Using the spin of an open shell in a 2-RDM bound: the out-of-plane π and unpaired electrons of the triplet [CH2]C=C=C=N[O] with its C4–N bond stretched to 2.40 Å

The triplet C₄H₃NO (SMILES [CH2]C=C=C=N[O], with its heavy atoms numbered from the left), with its C4–N bond stretched from 1.22 to 2.40 Å. Bond lengths in Å: C1–C2 1.35; C3–C4 1.26; N–O 1.21. We keep 8 electrons in 7 atom-centred combinations of ROHF/6-31G* orbitals of the triplet, and freeze the other 34. They are 1 = p(N), 2 = p(O), 3 = p(C3), 4 = p(C4), 5 = p(C1), 6 = p(C2), 7 = sp(C4).

H = Σ h_pq E_pq + ½ Σ (pq|rs)(E_pq E_rs − δ_qr E_ps), where E_pq = a_p†a_q + b_p†b_q, and a and b annihilate up and down electrons. Our bounds are for this finite model, defined by these rounded integrals, with h_pq = h_qp, (pq|rs) = (qp|rs) = (rs|pq) and all others zero. All energies are in millihartree.
h11 = −2222, h22 = −2286, h33 = −1927, h44 = −2069, h55 = −1412, h66 = −1672, h77 = −2309, h12 = −155, h13 = 4, h14 = −8, h16 = −1, h23 = −2, h24 = 3, h26 = 1, h34 = −145, h35 = 10, h36 = −129, h45 = −6, h46 = 19, h56 = −138
(11|11) = 728, (11|22) = 380, (11|33) = 144, (11|44) = 213, (11|55) = 89, (11|66) = 104, (11|77) = 263, (22|22) = 811, (22|33) = 109, (22|44) = 147, (22|55) = 74, (22|66) = 85, (22|77) = 173, (33|33) = 646, (33|44) = 352, (33|55) = 207, (33|66) = 328, (33|77) = 321, (44|44) = 622, (44|55) = 141, (44|66) = 191, (44|77) = 548, (55|55) = 605, (55|66) = 335, (55|77) = 135, (66|66) = 632, (66|77) = 181, (77|77) = 633
(12|12) = 5, (17|17) = 4, (34|34) = 7, (36|36) = 4, (37|37) = 8, (47|47) = 59, (56|56) = 6
(11|13) = 2, (11|14) = −4, (11|24) = −1, (11|34) = −3, (11|36) = −1, (11|46) = 1, (22|13) = 1, (22|14) = −2, (22|24) = −1, (22|34) = −1, (33|12) = −1, (33|13) = 1, (33|14) = −3, (33|23) = −1, (33|24) = 2, (33|34) = −10, (33|35) = 2, (33|36) = −6, (33|45) = −1, (33|56) = −4, (44|12) = −2, (44|14) = −5, (44|24) = 3, (44|34) = −8, (44|35) = −1, (44|36) = −7, (44|45) = 4, (44|46) = 4, (44|56) = −1, (55|14) = −1, (55|34) = −2, (55|35) = 2, (55|36) = −3, (55|45) = 4, (55|56) = −10, (66|14) = −1, (66|24) = 1, (66|34) = −7, (66|35) = 1, (66|36) = −6, (66|45) = −1, (66|46) = 5, (66|56) = −12, (77|12) = −3, (77|14) = −2, (77|24) = 2, (77|34) = −17, (77|35) = −1, (77|36) = −6, (77|45) = 3, (77|46) = 4, (77|56) = −1
(34|46) = −1, (37|47) = −9, (37|67) = −1, (47|57) = 1, (47|67) = 1

How cheaply can we narrow the window on the energy E of the lowest triplet, and how much comes from its spin alone? The variational 2-RDM (two-electron reduced density matrix) lower bound, or bootstrap, is a semidefinite program. Its unknowns are the one- and two-body moments (expectation values), and it minimizes ⟨H⟩ under conditions that the true state meets. The moments that it finds, the minimizer, need not be those of any state. They can be taken real, and averaged over spin rotations and the changes of orbitals' signs that leave H unchanged. For an open shell, averaging over rotations makes the program smaller but the bound weaker. We start with the sum rules ⟨N⟩ = 8, ⟨E_pq N⟩ = 8⟨E_pq⟩ and ⟨S²⟩ = 2, and with ⟨O†O⟩ ≥ 0 for every O that removes two electrons (the P condition), adds two (Q) or moves one (G). Our plan from the start is to take the state with Sz = S in place of the average over rotations. In the first step we compare that with some cheap conditions, and then we set a target for the gap. At each later step we try further conditions, going on to larger ones, up to a limit, if none gains much. We shortlist them by their results, and from that list keep the cheapest that meets the target, or else the cheapest that gains at least nine tenths as much as the best.

For orbital 1, say, α1 = a1†a1, β1 = b1†b1, α1′ = 1 − α1, n1 = E11, m1 = 2 − n1, q1 = n1 − 1, S1 is its spin, and z1 and s1 project on zero and single occupation. A configuration lists the number of electrons in each orbital. The upper bound comes from a trial state, here the lowest triplet eigenvector, at −10505.320. Its main configurations, with their weights rounded down, are 1211111 34.2%, 2111111 10.4%, 1220111 7.5%, 1211021 7.3%, 1202111 7.1%, 1211201 6.3%. Numbers are computed in floating point unless they are called proved. Proved bounds are rounded outwards. Unproved energies and gains can be off by 1 in their last digit, as we round them so that they add up. Working uses the printed numbers, an expectation value given without working uses the unrounded moments, and a 0 may be a small number rounded.

Step 1. P, Q and G give −10513.010, which leaves a gap of 7.690. We show a few of the moments, rounded, in units of 10⁻⁴. We mostly pick ones that differ a lot from the trial state's, or that a test below depends on.
moment | meaning | trial state | minimizer
q7 | excess electrons in sp(C4) | 0 | 417
s7 | sp(C4) singly occupied | 10000 | 9555
m2q7 | holes in p(O) times excess electrons in sp(C4) | 0 | 124
S1·S5 | spin correlation of p(N) and p(C1) | −87 | 237
S1·S6 | spin correlation of p(N) and p(C2) | 52 | 75
S3·S6 | spin correlation of p(C3) and p(C2) | −849 | −1138
E63 | an electron from p(C3) to p(C2) | 3425 | 3673
Against the trial state, the minimizer changes the terms of H that move no electrons by −14.54. Among the others, it saves most on moving an electron from p(C3) to p(C2) (−7.60).

In this step we search separately for inequalities that involve the total spin, and reserve up to two numbered tests for them, even if other kinds of test promise more. To find the other numbered tests, we scan thousands of simple inequalities at the minimizer, and pick a few that it breaks, favouring short ones with a large estimated gain.

(1) While p(N) holds one electron, the other orbitals have spin ½ or 3/2, to make 1 in all. Then S1·S = ½(S² + S1² − (S − S1)²) is 1 or −½. So S1·S ≤ s1.
⟨S1·S⟩ = ⟨¾ s1 + S1·S2 + S1·S3 + S1·S4 + S1·S5 + S1·S6 + S1·S7⟩ = ¾(7645) + (−18) + (−172) + 117 + 237 + 75 + 1807 ≈ 7780
⟨s1 − S1·S⟩ = 7645 − 7780 = −135, which is impossible. The trial state gives 9.6.

(2) X = q1 + q7 − m2, the electrons in p(N), p(O) and sp(C4) less 4, takes integer values, so X² ≥ X.
⟨X⟩ = ⟨q1 + q7 − m2⟩ = 2324 + 417 − 2357 = 384
⟨X²⟩ = ⟨2 + m2 − s1 + 2 z2 − s7 − 2 q1m2 + 2 q1q7 − 2 m2q7⟩ = 20000 + 2357 − 7645 + 2(1) − 9555 − 2(2332) + 2(37) − 2(124) = 321
⟨½X(X − 1)⟩ = ½(321) − ½(384) = −31.5, which is impossible. The trial state gives 15.6. Mixing in 31.5/47.1 ≈ 67% of the trial state would repair it, so alone it can close at most that much of the gap.

(3) An odd number of electrons in p(C3), p(C1) and p(C2) leaves a net spin. With Y = q3 + q5 + q6 and T = S3 + S5 + S6, Y + 2Tz is odd, so its square is at least 1, and averaging over rotations gives 3Y² + 4T² ≥ 3.
⟨Y²⟩ = ⟨3 − s3 − s5 − s6 + 2 q3q5 + 2 q3q6 + 2 q5q6⟩ = 30000 − 6815 − 7183 − 6777 + 2(50) + 2(−744) + 2(−2506) = 2825
⟨T²⟩ = ⟨¾ s3 + ¾ s5 + ¾ s6 + 2 S3·S5 + 2 S3·S6 + 2 S5·S6⟩ = ¾(6815) + ¾(7183) + ¾(6777) + 2(551) + 2(−1138) + 2(−4591) ≈ 5225
⟨3Y² + 4T² − 3⟩ = 3(2825) + 4(5225) − 30000 = −625, which is impossible. The trial state gives 55.

Erdahl's T2 condition is ⟨O†O + OO†⟩ ≥ 0 for any sum O of products of a creator followed by two annihilators. The three-body terms cancel. T2′ extends T2 by letting each of its two squares add its own single annihilators, on any of the same orbitals, to O. Braces limit O to some orbitals. Three sets in braces give the orbitals for each of O's three factors. We can ask that a few orbitals have a positive reduced density matrix, with only the electron numbers and spins that the other orbitals can complete. Its higher moments are new unknowns, shared with any other condition on those orbitals.
A condition's cost is its number of Lagrange multipliers: one for an equation or inequality, and r(r + 1)/2 for each spin block with r rows, which makes 3724 for P, Q and G. Its least eigenvalue is that of its matrix at the current minimizer, in the moments' units, with a row for each distinct product of operators. Its gain is the rise in the bound when we add it and solve again. A density matrix has a row for each allowed state. Higher moments are chosen to make the least eigenvalue as large as possible, even where kept conditions share them.
Instead of averaging over rotations, we can take the member |ψ⟩ of the multiplet with Sz = S. Its up and down moments are then separate unknowns, the sum rules say that N↑ − 5, N↓ − 3 and S₊ = Σ a_p†b_p annihilate it, and each block has one change in Sz instead of one spin.
To search for good orbitals for a type of condition, we estimate the gains of many choices, solve with up to three of the most promising, and list the best. Other candidates may just take the orbitals of a numbered test. In all we solve with 17 conditions, and list 10.
condition | cost | least eigenvalue | gain
(2) alone | 1 | – | 0.081
(1) for every choice of orbitals | 7 | – | 0.048
(2) for every choice of orbitals | 35 | – | 0.081
(3) for every choice of orbitals | 35 | – | 0.170
T2 on {1,2} | 39 | 0.22 | 0.000
density matrix of {3,5,6} | 104 | −3.2 | 1.090
density matrix of {3,4,7} | 104 | −14 | 1.473
T2 on {1,3,4,5,6}†{7}{3,4,5} | 585 | −224 | 2.231
T2′ on {3,5,6} | 606 | −37 | 0.723
P, Q and G for Sz = S | 10675 | – | 5.379
Taking Sz = S gains most in this table, but we put a low cap on the others' cost. Adding all of T1 instead, as defined below, would gain 6.098 at a cost of 6958. As planned, we take Sz = S from now on, and the gap falls to 2.311. We set a target of 0.4.

Step 2.
moment | meaning | trial state | minimizer
α4 − β4 | spin density of p(C4) | 1378 | 1428
α7 − β7 | spin density of sp(C4) | 9733 | 9629
S3·S6 | spin correlation of p(C3) and p(C2) | −849 | −988
E63 | an electron from p(C3) to p(C2) | 3425 | 3514
E63E56 | electrons from p(C3) to p(C2) and from p(C2) to p(C1) | 2726 | 2924

T1 is like T2, but for products of three annihilators.
(4) This tests the amplitude for moving an electron from p(C3) to p(C1) with the T1 operators u = a5b5a6, v = a3a5b6 and w = a3a5b5, writing (u,v) for ⟨u†v + vu†⟩.
(u,u) = ⟨α5β5α6 + α5′β5′α6′⟩ = ⟨1 − α5 − β5 − α6 + α5β5 + α5α6 + β5α6⟩ = 155
(v,v) = ⟨α3α5β6 + α3′α5′β6′⟩ = ⟨1 − α3 − α5 − β6 + α3α5 + α3β6 + α5β6⟩ = 3736
(w,w) = ⟨α3α5β5 + α3′α5′β5′⟩ = ⟨1 − α3 − α5 − β5 + α3α5 + α3β5 + α5β5⟩ = 1471
(u,v) = ⟨a6†b5†b6a3⟩ = 777
(u,w) = ⟨−a6†a3 + a6†a3α5 + a6†a3β5⟩ = −126
(v,w) = ⟨−b6†b5 + b6†b5α3 + b6†b5α5⟩ = −326
For O = 20u − 4v + w, (O,O) = 400(155) + 16(3736) + 1471 − 160(777) + 40(−126) − 8(−326) = −3505, which is impossible. The trial state gives 3223. So alone it can close at most 3505/6728 ≈ 52% of the gap.

Spin-resolved P, Q and G count only the part of O|ψ⟩ whose spin equals its Sz = M ≥ 0. With O′ = [S₊, O] and O″ = [S₊, O′], its squared norm is ⟨O†O⟩ − ⟨O′†O′⟩/(2M + 2) + ⟨O″†O″⟩/(2(2M + 2)(2M + 3)).
We solve with 14 conditions, and list 9.
condition | cost | least eigenvalue | gain
(4) alone | 1 | – | 0.051
T2 on {1,2} | 116 | 0.08 | 0.000
T2′ on {1,2} | 216 | 0.01 | 0.000
density matrix of {3,5,6} | 218 | – | 0.980
T2 on {7}†{3,4,5,6}{3,4,5,6} | 548 | −30 | 0.237
T1 on {3,4,5,6} | 620 | −64 | 1.746
spin-resolved P | 1687 | −5.4 | 0.059
spin-resolved Q | 1687 | −5.4 | 0.044
spin-resolved G | 7301 | −27 | 0.181
We keep T1 on {3,4,5,6}, and the gap falls to 0.565.

Step 3.
moment | meaning | trial state | minimizer
α6 − β6 | spin density of p(C2) | 292 | 316
α7 − β7 | spin density of sp(C4) | 9733 | 9686
S1·S6 | spin correlation of p(N) and p(C2) | 52 | 75
S1·S7 | spin correlation of p(N) and sp(C4) | 1853 | 1834
E43q7 | an electron from p(C3) to p(C4), times excess electrons in sp(C4) | 0 | 13

(5) X = β2′ + α7 − β1 takes integer values, so X(X − 1) ≥ 0.
⟨½X(X − 1)⟩ = ⟨β1 − β1β2′ − β1α7 + β2′α7⟩ = 2364.8 − 2353 − 2329.2 + 2316 = −1.4, which is impossible. The trial state gives 0.34.

(6) This tests the amplitude for moving an electron from p(C3) to p(C4) with the T1 operators u = b3a7b7 and v = b4a7b7.
(u,u) = ⟨β3α7β7 + β3′α7′β7′⟩ = ⟨1 − β3 − α7 − β7 + β3α7 + β3β7 + α7β7⟩ = 10000 − 5521 − 9850 − 164 + 5485 + 41 + 14 = 5
(v,v) = ⟨β4α7β7 + β4′α7′β7′⟩ = ⟨1 − β4 − α7 − β7 + β4α7 + β4β7 + α7β7⟩ = 10000 − 4278 − 9850 − 164 + 4268 + 11 + 14 = 1
(u,v) = ⟨−b4†b3 + b4†b3α7 + b4†b3β7⟩ = −4254 + 4254 + 8 = 8
For O = u − v, (O,O) = 5 + 1 − 2(8) = −10, which is impossible. The trial state gives 0.

We solve with 23 conditions, and list 12. From a long list like this one we also drop some at random, but never the best of all.
condition | cost | least eigenvalue | gain
(6) alone | 1 | – | 0.016
T1 on {7}{7}{3,4} | 6 | −5.4 | 0.017
(5) for every choice of orbitals | 105 | – | 0.003
density matrix of {1,2,7} | 218 | – | 0.004
density matrix of {3,4,7} | 218 | – | 0.116
density matrix of {3,5,6} | 218 | – | 0.100
T1 on {3,4,6,7} | 620 | −11 | 0.099
T1 on {7}{3,4,6}{1,3,4,5,6,7} | 1212 | −16 | 0.167
spin-resolved P | 1687 | −1.7 | 0.012
spin-resolved Q | 1687 | −6.8 | 0.032
T2 on {3,4,6,7}†{7}{3,4,6,7} | 1796 | −18 | 0.085
spin-resolved G | 7301 | −9.6 | 0.078
We keep T1 on {7}{3,4,6}{1,3,4,5,6,7}, and the gap falls to 0.398.

That meets the target. All three spin-resolved conditions, in place of our additions, would leave 2.056. Leaving out each addition in turn would lose 1.568 and 0.167. For comparison, P, Q and G for Sz = S would leave 0.195 with all of T1 at a cost of 23016, or 0.012 with all of T2′ at a cost of 276276.

For the conditions that we kept, the Lagrange multipliers write H as a constant plus terms with nonnegative expectation values (a sum-of-squares certificate, too long to print). Rounding them and the trial state, checking in exact arithmetic and rounding the result outwards proves −10505.719 ≤ E ≤ −10505.319.
Evaluating the certificate in the trial state shows where the remaining gap is, rounded so as to add up: 0.033 in P, 0.027 in Q, 0.216 in G, 0.070 in T1 on {3,4,5,6} and 0.052 in T1 on {7}{3,4,6}{1,3,4,5,6,7}.